Building the Kantorovich potential of three electrons on 11 sites of a simple cubic lattice

A finite lattice model has three electrons, at most one per site. The sites are A (1,0,0), B (2,0,0), C (1,1,0), D (2,1,0), E (0,0,1), F (1,0,1), G (2,0,1), H (1,1,1), J (2,1,1), K (2,2,1), L (2,1,2). The screened pair energy 120 exp(−r/2)/r is rounded to w = 73, 42, 29, 22, 18, 14, 10 at squared distances r² = 1, 2, 3, 4, 5, 6, 8. The mean occupations are ρ = A 0.2, B 0.3, C 0.2, D 0.2, E 0.1, F 0.3, G 0.9, H 0.2, J 0.3, K 0.1, L 0.2. A plan is a mixture of configurations (lists of occupied sites) with these means, and V is the least mean repulsion of any plan. No quantum state with these occupations has less.

The pair energies are
   B  C  D  E  F  G  H  J  K  L
A 73 73 42 42 73 42 42 29 14 14
B    42 73 18 42 73 29 42 18 18
C       73 29 42 29 73 42 29 18
D          14 29 42 42 73 42 22
E             73 22 42 18 10 14
F                73 73 42 18 29
G                   42 73 22 42
H                      73 42 42
J                         73 73
K                            42

Given any potential u on the sites, call a configuration's repulsion minus its sum of u its net energy. If c is the lowest of the 165 net energies, averaging gives V ≥ c + Σ u_i ρ_i. Start from u = 0. The lowest configuration is BEK, so V ≥ c = 18 + 18 + 10 = 46.

If every lowest configuration has at most k electrons in a set S, but ρ(S) > k, raising u on S by δ gains δ(ρ(S) − k), until a fuller configuration ties. Each step scans many sets for an S with a large gain. It lists the configurations that are lowest, then one that ties with them soonest and its present net energy.
1. S = ABCDFGHJ has ρ = 2.6 but gets 1 from BEK. ADL has 2 there, at 78, so δ = 32. Now u = (32, 32, 32, 32, 0, 32, 32, 32, 32, 0, 0), c = 14, V ≥ 97.2.
2. S = FGHJ has ρ = 1.7 but gets at most 1 from ADL, AGK, BCL, BEJ, BEK, BFK, DEG. AGH has 2 there, at 126 − 32 − 32 − 32 = 30, so δ = 16. Now u = (32, 32, 32, 32, 0, 48, 48, 48, 48, 0, 0), c = −2, V ≥ 108.4.
3. S = BGL has ρ = 1.4 but gets at most 1 from AGH, AGK, BEJ, BFJ, BFK, CFJ, DEG, DGH. BFL has 2 there, at 89 − 32 − 48 = 9, so δ = 11. Now u = (32, 43, 32, 32, 0, 48, 59, 48, 48, 0, 11), c = −13, V ≥ 112.8.
4. S = FG has ρ = 1.2 but gets at most 1 from AGH, AGK, BEJ, BFJ, BFK, BFL, BHL, CGL, DEG, DGH. CFG has 2 there, at 144 − 32 − 48 − 59 = 5, so δ = 18. Now u = (32, 43, 32, 32, 0, 66, 77, 48, 48, 0, 11), c = −31, V ≥ 116.4.
5. S = GJ has ρ = 1.2 but gets at most 1 from AGH, AGK, BFJ, BFK, BFL, CFG, CGL, DEG, DFG, DGH. AGJ has 2 there, at 144 − 32 − 77 − 48 = −13, so δ = 18. Now u = (32, 43, 32, 32, 0, 66, 95, 48, 66, 0, 11), c = −49, V ≥ 120.
6. S = BG has ρ = 1.2 but gets 1 from AGH, AGJ, AGK, BFJ, CFG, CGJ, CGL, DEG, DFG, DGH. BGH has 2 there, at 144 − 43 − 95 − 48 = −42, so δ = 7. Now u = (32, 50, 32, 32, 0, 66, 102, 48, 66, 0, 11), c = −56, V ≥ 121.4.
7. S = EFGHJKL has ρ = 2.1 but gets 2 from AGH, AGJ, AGK, BFJ, BGH, CFG, CGJ, CGL, DEG, DFG, DGH. EGJ has 3 there, at 113 − 102 − 66 = −55, so δ = 1. Now u = (32, 50, 32, 32, 1, 67, 103, 49, 67, 1, 12), c = −58, V ≥ 121.5.

The lowest configurations can now be mixed into ρ, and such a plan attains the bound:
probability | configuration | repulsion | sum of u
0.2 | AGJ | 42 + 29 + 73 = 144 | 202
0.2 | BGH | 73 + 29 + 42 = 144 | 202
0.2 | CGL | 29 + 18 + 42 = 89 | 147
0.1 | BFJ | 42 + 42 + 42 = 126 | 184
0.1 | DEG | 14 + 42 + 22 = 78 | 136
0.1 | DFG | 29 + 42 + 73 = 144 | 202
0.1 | FGK | 73 + 18 + 22 = 113 | 171
Hence V = 0.2·144 + 0.2·144 + 0.2·89 + 0.1·126 + 0.1·78 + 0.1·144 + 0.1·113 = 121.5, which is 65.13 below the mean field, Σ_{i<j} w_ij ρ_i ρ_j = 186.63. Relative to that 65.13, the gap was 116% initially, 20% after step 2, 7.8% after step 4 and 0.15% after step 6.

An error in the potential leaves the bound valid, at this price:
change | a lowest configuration | change in c | change in Σ u_i ρ_i | loss
u_G + 5 | AGH | −5 | 4.5 | 0.5
u_G − 5 | BFJ | 0 | −4.5 | 4.5
u_F + 5 | BFJ | −5 | 1.5 | 3.5
u_F − 5 | AGH | 0 | −1.5 | 1.5
u_A + 5 | AGH | −5 | 1 | 4
u_A − 5 | BFJ | 0 | −1 | 1
u_D + 5 | DEG | −5 | 1 | 4
u_D − 5 | AGH | 0 | −1 | 1